Ground-state bootstrap of two coupled Kerr oscillators with two-photon driving

Bosonic modes a and b have, with no cut-off on the number of quanta,
  H = a†²a² − a†a − 3(a†² + a²) + 2b†²b² − 3b†b − (b†² + b²) + 0.5(a†b + b†a).
Bound its lowest eigenvalue E₀ on both sides.

Bounds, including derived ones, are rounded outwards (lower ones down, upper ones up). Widths and growth factors come from the printed numbers, and keep two significant digits.

Means are taken in a ground state, averaged over (a, b) → (−a, −b) and complex conjugation, so they are real. The equations of motion are
  [a, H] = 2a†a² − 6a† − a + 0.5b
  [b, H] = 4b†b² + 0.5a − 2b† − 3b
Stationarity, ⟨[O, H]⟩ = 0, gives
  O = a²: 4⟨a†a³⟩ − 12⟨a†a⟩ + ⟨ab⟩ − 6 = 0
  O = a†b: −2⟨a†b†a²⟩ + 4⟨b†²ab⟩ + 0.5⟨a†a⟩ + 4⟨ab⟩ − 2⟨b†a⟩ − 0.5⟨b†b⟩ = 0
  O = ab: 2⟨a†a²b⟩ + 4⟨b†ab²⟩ + 0.5⟨a²⟩ − 4⟨ab⟩ − 8⟨b†a⟩ + 0.5⟨b²⟩ = 0
  O = b²: 8⟨b†b³⟩ + ⟨ab⟩ − 2⟨b²⟩ − 4⟨b†b⟩ − 2 = 0
No operator lowers the ground energy, so ⟨O†[H, O]⟩ ≥ 0:
  O = a: −2⟨a†²a²⟩ + 6⟨a²⟩ + ⟨a†a⟩ − 0.5⟨b†a⟩ ≥ 0
  O = a†: 2⟨a†²a²⟩ − 6⟨a²⟩ + 3⟨a†a⟩ + 0.5⟨b†a⟩ − 1 ≥ 0
  O = b: −4⟨b†²b²⟩ − 0.5⟨b†a⟩ + 2⟨b²⟩ + 3⟨b†b⟩ ≥ 0
  O = b†: 4⟨b†²b²⟩ + 0.5⟨b†a⟩ − 2⟨b²⟩ + 5⟨b†b⟩ − 3 ≥ 0
  O = a†a: 12⟨a²⟩ − 0.5⟨b†a⟩ ≥ 0
  O = a†b: 2⟨a†²b†a²b⟩ − 4⟨a†b†²ab²⟩ − 0.5⟨a†b†a²⟩ − 6⟨b†a²b⟩ + 2⟨a†ab²⟩ + 6⟨a†b†ab⟩ + 0.5⟨b†²ab⟩ − 4⟨b†²b²⟩ − 0.5⟨b†a⟩ + 2⟨b²⟩ + 2⟨b†b⟩ ≥ 0

For a short certificate, H equals −18.68 + v†Gv, where the positive pivots of G's Gaussian elimination show that it is a sum of squares:
  v = (b², a², b†b, b†a, a†b, a†a, a†², 1), G = [0.405, 0.1227, 0, 0, 0, 0, 0, −1; 0.1227, 0.69971, 0.0324, 0, −0.00018, 0.08991, 0, −3.082; 0, 0.0324, 1.595, 0.4376, −0.4376, −0.12355, −0.0324, −2.3594; 0, 0, 0.4376, 0.1233, −0.1227, −0.05892, 0.00018, −0.5534; 0, −0.00018, −0.4376, −0.1227, 0.1238, 0.05892, 0, 0.55688; 0, 0.08991, −0.12355, −0.05892, 0.05892, 0.2639, −0.08991, −0.76638; 0, 0, −0.0324, 0.00018, 0, −0.08991, 0.03639, 0.26182; −1, −3.082, −2.3594, −0.5534, 0.55688, −0.76638, 0.26182, 18.60722], pivots ≈ 0.41, 0.66, 1.6, 0.0031, 0.0016, 0.047, 2.4×10⁻⁴, 0.032
So E₀ ≥ −18.68.

By themselves, squares O†O with O above degree 2 add nothing, since their leading terms can't cancel. They count in the rows that impose both ⟨O†O⟩ ≥ 0 and ⟨O†[H, O]⟩ ≥ 0. The table has the least and greatest ⟨H⟩ that the constraints allow, for all O up to a degree, from exactly checked semidefinite duals. The width between them is relative to 0.670, the best upper bound's gain over the best coherent state, whose energy is about −17.573.

constraints | free moments | lower | upper | width | seconds
squares only | 25 | −18.395 | none | — | 0.02
both, degree 2 | 35 | −18.388 | −6.423 | 18 | 0.06
both, degree 3 | 76 | −18.285 | −15.253 | 4.5 | 0.5
both, degree 4 | 138 | −18.242769 | −18.2409 | 0.0028 | 5
both, degree 5 | 225 | −18.242745506 | −18.24261 | 2.0×10⁻⁴ | 47

A trial state with 30 oscillator states a mode gives E₀ ≤ −18.242745504. With constraints left out at degree 4, each bound's distance from the opposite end of the best interval, [−18.242745506, −18.242745504], grows by the factor in brackets:

restriction | lower | upper
O above degree 2 only annihilates | −18.324 (×3500) | −15.937 (×1200)
O above degree 2 has at most one creation operator | −18.24318 (×18) | −18.139 (×56)
no O above degree 2 mixes modes | −18.2446 (×79) | −16.068 (×1200)
⟨O†[H, O]⟩ ≥ 0 only to degree 3, stationarity kept | −18.242769 (×1.0) | −18.2408 (×1.1)
⟨O†O⟩ only to degree 3 | −18.2522 (×400) | −16.551 (×920)

With ⟨H⟩ at most the trial state's energy, the constraints bound other means, beside uncertified values.

mean of | certified at degree 4 | an optimum with squares only
a†a | [3.71216, 3.71232] | 3.74
b†b | [1.66335, 1.66351] | 1.69
a†²a² | [13.38399, 13.38475] | 13.24
a†² + a² | [7.30550, 7.30568] | 7.27
a†b + b†a | [−4.74543, −4.74497] | −4.57
a†b† + ab | [−4.71841, −4.71812] | −4.51
a†b†ab | [6.14417, 6.14473] | 6.25

The best coherent state, rounded to a = −1.9 and b = 1.2, gives E₀ ≤ −17.570. The ratio ⟨a†²a²⟩/⟨a†a⟩² is in [0.9711, 0.9714], so the number distribution is narrower than Poisson's. The covariance of a†a and b†b is negative, in [−0.0314, −0.0298].